Seven impenetrable particles of unequal masses

Point particles of masses 2, 3, 4, 6, 6, 6 and 3 keep that order in a hard box of length 1. H = −Σ(1/mᵢ)∂ᵢ², and ψ vanishes at every contact, so this is a billiard in a 7-simplex. Bound its ground energy E, in units of π².

Bounds are rounded outwards (lower ones down, upper ones up). Percentages come from the printed bounds.

Equal masses m are free fermions with E = 140/m, and adding mass lowers E, so 70/3 ≤ E ≤ 70.

Let s₀, …, s₇ be the gaps. Their product φ is positive, and its local energy Hφ/φ, whose minimum is a lower bound (Barta), is 1/(s₀s₁) + 2/(3s₁s₂) + 1/(2s₂s₃) + 1/(3s₃s₄) + 1/(3s₄s₅) + 1/(3s₅s₆) + 2/(3s₆s₇). Apply AM–GM with the weights (8, 5, 5, 4, 4, 3, 7)/36. The resulting monomial is least at s = (8, 13, 10, 9, 8, 7, 10, 7)/72, so π²E ≥ 8×36³/(7¹⁴·8¹⁶·9⁹·10²⁰·13¹³·15⁵·16⁸·18³·20⁵·21⁷·24⁸)^(1/36), or E ≥ 23.51.

Dropping the kinetic energy of every (k + 1)-th particle turns it into a wall that may stand anywhere. A block between walls costs e/length², and by Hölder the blocks together cost at least (Σ∛e)³. Unequal blocks are triangles and tetrahedra, certified by finite elements. Their e and all cube roots are rounded down.

k | frozen particles | blocks' masses and e | cost
1 | 1, 3, 5, 7 | (3) 1/3; (6) 1/6; (6) 1/6 | (0.693 + 0.550 + 0.550)³ ≥ 5.764
1 | 2, 4, 6 | (2) 1/2; (4) 1/4; (6) 1/6; (3) 1/3 | (0.793 + 0.629 + 0.550 + 0.693)³ ≥ 18.92
2 | 1, 4, 7 | (3, 4) 1.450; (6, 6) 5/6 | (1.131 + 0.941)³ ≥ 8.895
2 | 2, 5 | (2) 1/2; (4, 6) 1.031; (6, 3) 1.214 | (0.793 + 1.010 + 1.066)³ ≥ 23.61
2 | 3, 6 | (2, 3) 2.062; (6, 6) 5/6; (3) 1/3 | (1.272 + 0.941 + 0.693)³ ≥ 24.54
3 | 1, 5 | (3, 4, 6) 3.419; (6, 3) 1.214 | (1.506 + 1.066)³ ≥ 17.01
3 | 2, 6 | (2) 1/2; (4, 6, 6) 2.713; (3) 1/3 | (0.793 + 1.394 + 0.693)³ ≥ 23.88
3 | 3, 7 | (2, 3) 2.062; (6, 6, 6) 7/3 | (1.272 + 1.326)³ ≥ 17.53
3 | 4 | (2, 3, 4) 4.953; (6, 6, 3) 3.054 | (1.704 + 1.450)³ ≥ 31.37

Each particle moves in k of its k + 1 rows, so E ≥ 5.764 + 18.92 ≥ 24.68, E ≥ (8.895 + 23.61 + 24.54)/2 ≥ 28.52 and E ≥ (17.01 + 23.88 + 17.53 + 31.37)/3 ≥ 29.93. From above, try Πsᵃ, with a power a for each gap.

gap | adjacent Σ1/m | a | Σ(1/m)/(2a − 1) | mean s
s₀ | 1/2 | 3/2 | 1/4 | 4/30.5 = 0.131
s₁ | 1/2 + 1/3 = 5/6 | 7/4 | 1/3 | 4.5/30.5 = 0.148
s₂ | 1/3 + 1/4 = 7/12 | 3/2 | 7/24 | 4/30.5 = 0.131
s₃ | 1/4 + 1/6 = 5/12 | 5/4 | 5/18 | 3.5/30.5 = 0.115
s₄ | 1/6 + 1/6 = 1/3 | 5/4 | 2/9 | 3.5/30.5 = 0.115
s₅ | 1/6 + 1/6 = 1/3 | 5/4 | 2/9 | 3.5/30.5 = 0.115
s₆ | 1/6 + 1/3 = 1/2 | 3/2 | 1/4 | 4/30.5 = 0.131
s₇ | 1/3 | 5/4 | 2/9 | 3.5/30.5 = 0.115

With Σ(2a + 1) = 30.5 and the fourth column's sum, Dirichlet's integral gives π²E ≤ 29.5×28.5×(149/72)/4. A polynomial factor improves on it:

degree | terms | E ≤ | excess over 31.37 | time
0 | 1 | 44.08 | 41% | 9 ms
1 | 8 | 43.89 | 40% | 10 ms
2 | 36 | 40.35 | 29% | 10 ms
3 | 120 | 39.64 | 26% | 30 ms

So 31.37 ≤ E ≤ 39.64, where the lower bound is the cost of freezing particle 4, since each row is a bound by itself. The last trial state has the mean gaps (0.128, 0.153, 0.136, 0.122, 0.113, 0.112, 0.126, 0.110).